A renormalized lower bound for the spin-½ Heisenberg chain with a field along z and a three-spin term

Each site n ∈ ℤ has a spin Sₙ of length ½ (ħ = 1), and

H = Σₙ [Sₙ·Sₙ₊₁ − 0.5 Sᶻₙ + 2 (SˣₙSᶻₙ₊₁Sˣₙ₊₂ + SʸₙSᶻₙ₊₁Sʸₙ₊₂)].

Bound the ground-state energy per site, e, by consistent marginals that a matrix-product tensor compresses.

Bounds are rounded outwards (lower ones down, upper ones up). Gaps come from the printed numbers.

Turning every second spin by π about z makes the summand −SˣₙSˣₙ₊₁ − SʸₙSʸₙ₊₁ + SᶻₙSᶻₙ₊₁ − 0.5 Sᶻₙ + 2 (SˣₙSᶻₙ₊₁Sˣₙ₊₂ + SʸₙSᶻₙ₊₁Sʸₙ₊₂), and all below is in that frame. Take the matrix-product state with A(↑) = [[4, 3], [−3, 0]] and A(↓) = [[5, −3], [3, 0]]. On the entries 11, 12, 22 of a symmetric M, its transfer map M → ΣAMAᵀ is [[41, −6, 18], [3, −18, 0], [18, 0, 0]], with leading eigenvalue 47.54. Contracting with the left and right fixed points [[0.725, −0.033], [−0.033, 0.275]] and [[0.725, 0.033], [0.033, 0.275]] (shown rounded) gives ⟨SˣₙSˣₙ₊₁⟩ = 0.13925, ⟨SʸₙSʸₙ₊₁⟩ = 0.14157, ⟨SᶻₙSᶻₙ₊₁⟩ = −0.13744, ⟨Sᶻₙ⟩ = −0.03745, ⟨SˣₙSᶻₙ₊₁Sˣₙ₊₂⟩ = −0.01832 and ⟨SʸₙSᶻₙ₊₁Sʸₙ₊₂⟩ = 0.00000, so e ≤ −0.4361. Bond dimension χ = 48 gives e ≤ −0.4539. The best product state found has −0.2813, which puts the correlation energy at about 0.1726. Gaps to −0.4539, in brackets below, are fractions of that.

Minimizing the energy over density matrices of a window whose left and right marginals agree gives e ≥ −0.667 on 3 sites (123%), −0.521 on 4 (39%), −0.513 on 5 (34%), −0.479 on 6 (15%), −0.477 on 7 (13%) and −0.471 on 8 (9.9%), the last in 15 s.

Beyond six sites, keep only ω = (1⊗W⊗1)ρ(1⊗W⊗1)ᵀ, of side 4χ², where W sends the inner spins to the product of their matrices: ↑↑ → [[7, 12], [−12, −9]], ↑↓ → [[29, −12], [−15, 9]], ↓↑ → [[29, 15], [12, 9]], ↓↓ → [[16, −15], [15, −9]], and so on. If R and L multiply in one more spin's matrix on the right and on the left, the next length's ω′ ⪰ 0 has tr_right ω′ = (1⊗R)ω(1⊗R)ᵀ and tr_left ω′ = (L⊗1)ω(L⊗1)ᵀ. The state is also averaged over the rotation by π about z, which the six-site ρ must respect. The true state meets all these conditions whatever the tensor, so each entry below is a lower bound on e. A column ends when it stalls, closes the gap or grows costly.

sites | side of ρ | the tensor above | a χ = 3 tensor with energy −0.4461 | a χ = 4 tensor with energy −0.4511
8 | 256 | −0.477 (13%), 0.2 s | −0.473 (11%), 0.5 s | −0.472 (10%), 4 s
12 | 4096 | −0.477 (13%), 0.4 s | −0.470 (9.3%), 2 s | −0.4639 (5.8%), 12 s
16 | 65536 | not run | −0.470 (9.3%), 3 s | −0.4626 (5.0%), 21 s
24 | 2²⁴ | not run | not run | −0.4624 (4.9%), 51 s

Compression leaves a gap of 0.0085 at best in this table, 2.0 times smaller than the 0.0171 of eight full sites. A random χ = 2 tensor gives −0.477 (13%) on 12 sites. Altogether −0.4624 ≤ e ≤ −0.4539. The lower bound comes from the table's entry for 24 sites and χ = 4, and the upper from the state with χ = 48, by separate certificates that are not printed.

uncertified mean, in the turned frame | optimum on 24 sites, χ = 4 | a trial state of large χ
SˣₙSˣₙ₊₁ | 0.1036 | 0.1482
SʸₙSʸₙ₊₁ | 0.1037 | 0.1480
SᶻₙSᶻₙ₊₁ | −0.0807 | −0.1335
Sᶻₙ | 0.0154 | −0.0438
SˣₙSᶻₙ₊₁Sˣₙ₊₂ | −0.0416 | −0.0117
SʸₙSᶻₙ₊₁Sʸₙ₊₂ | −0.0417 | −0.0114